Hydrogen in a spherical cavity: local-energy bounds

In atomic units, H = −½∇² − 1/r acts in the 3D continuum region r < 3, with ψ = 0 at r = 3. Bound E, the lowest level with ℓ = 3, from both sides. Levels are counted within that sector.

Bounds, including intermediate ones, are rounded outwards (lower ones down, upper ones up). Gaps and shortfalls come from the printed numbers.

Removing the wall at r = 3 lowers every level, to the Coulomb level n = 3 + 1 = 4, so E ≥ −1²/(2·4²) = −0.03125. A share 0.11 of the kinetic energy holds −1/r above its level n = 4, −0.03125/0.11. The other 0.89 sees the empty cavity, whose lowest level exceeds 2.712, so E ≥ 0.89·2.712 − 0.03125/0.11 ≥ 2.129. The tangent 1/r ≤ (27/32)/r² + 8/27 turns the empty cavity's Bessel order 7/2 into 13/4. That function's first positive zero exceeds 6.685, so E ≥ 6.685²/18 − 8/27 ≥ 2.186.

Put r = 3x and write the radial function as r³ f(x). On 0 < x < 1,
  Hf = [−x f″ − 8f′ − 6f]/(18x).
The boundary condition is f(1) = 0. If f > 0 inside, E lies between the extremes of the local energy e = Hf/f (Barta). For e to stay finite, f needs f′(0) = −(3/4)f(0) (the cusp) and f″(1) = −8f′(1).

For f = a₀ + a₁x + a₂x² + a₃x³ that means 3a₀ + 4a₁ = 0, a₀ + a₁ + a₂ + a₃ = 0 and 4a₁ + 9a₂ + 15a₃ = 0, so f = 8 − 6x − 9x² + 7x³ = (1 − x)(8 + 2x − 7x²). Then e = (33 + 7x)/(24 + 6x − 21x²), which is least near x = 0.02 and greatest at x = 1, so 1.37 ≤ E ≤ 40/9.

Degree 4 allows:
  f = (1 − x)(4 + x − 7x² + 3x³) = 4 − 3x − 8x² + 10x³ − 3x⁴,
  f′ = −3 − 16x + 30x² − 12x³,
  f″ = −16 + 60x − 36x²,
  18x·Hf = 162x − 252x² + 72x³ + 18x⁴,
  e = (9 − 5x − x²)/(4 + x − 7x² + 3x³).
Expand both polynomials in x^j(1 − x)^(3 − j):
j | numerator | denominator | ratio
0 | 9 | 4 | 2.25
1 | 22 | 13 | 1.69
2 | 16 | 7 | 2.29
3 | 3 | 1 | 3.00
The denominators are positive, so f has no other zero and e is a weighted mean of the ratios. Rows 1 and 3 prove 1.69 ≤ E ≤ 3.00. Subdivision sharpens that to 1.96 ≤ E ≤ 3.00, with e least near x = 0.36.

Degree 7 does better:
  f = (1 − x)(20 + 5x − 34x² − 10x³ + 41x⁴ − 21x⁵ + 3x⁶) = 20 − 15x − 39x² + 24x³ + 51x⁴ − 62x⁵ + 24x⁶ − 3x⁷,
  f′ = −15 − 78x + 72x² + 204x³ − 310x⁴ + 144x⁵ − 21x⁶,
  f″ = −78 + 144x + 612x² − 1240x³ + 720x⁴ − 126x⁵,
  18x·Hf = 792x − 486x² − 2388x³ + 3414x⁴ − 1500x⁵ + 150x⁶ + 18x⁷,
  e = (132 + 51x − 347x² + 222x³ − 28x⁴ − 3x⁵)/(60 + 15x − 102x² − 30x³ + 123x⁴ − 63x⁵ + 9x⁶).
Expand both polynomials in x^j(1 − x)^(6 − j):
j | numerator | denominator | ratio
0 | 132 | 60 | 2.2000
1 | 843 | 375 | 2.2480
2 | 1888 | 873 | 2.1627
3 | 1984 | 912 | 2.1754
4 | 1046 | 471 | 2.2208
5 | 266 | 120 | 2.2167
6 | 27 | 12 | 2.2500
Rows 2 and 6, rounded outwards, prove 2.1626 ≤ E ≤ 2.2500. Subdivision sharpens that to 2.1912 ≤ E ≤ 2.2500, with e least near x = 0.49.

The next level in the sector is Δ ≈ 3.20 higher. Polynomials fitted to flatten e about a numerical solution's energy, checked exactly, give:
degree | lower | upper | gap/Δ | seconds
5 | 2.07 | 2.33 | 0.081 | 0.008
7 | 2.198 | 2.209 | 0.0034 | 0.01
9 | 2.20354 | 2.20376 | 6.9e-5 | 0.01
11 | 2.2036538 | 2.2036569 | 9.7e-7 | 0.02

At E ≈ 2.204 the eigenfunction's series begins 1 − 0.75x − 1.95x² + 1.38x³ + 1.57x⁴ − 1.07x⁵, and f/20 begins 1 − 0.75x − 1.95x² + 1.2x³ + 2.55x⁴ − 3.1x⁵. The printed f of degree 7 has ⟨r⟩ ≈ 2.035, against 2.033 for the eigenfunction (both uncertified). Its bounds are 0.018 Δ apart, while its mean energy is only 9.4e-6 Δ above E (from unrounded values). The comparison bounds fall short of the best upper bound by 0.70 Δ (free atom), 0.023 Δ (shared kinetic energy) and 0.0055 Δ (inverse-square tangent).

Local-energy bounds on the lowest level at four values of ℓ:
ℓ | lower | upper
0 | −0.4240 | −0.4239
1 | 0.4812 | 0.4813
2 | 1.2928 | 1.2929
3 | 2.2036 | 2.2037
So E lies above the lowest levels of ℓ = 0, 1 and 2.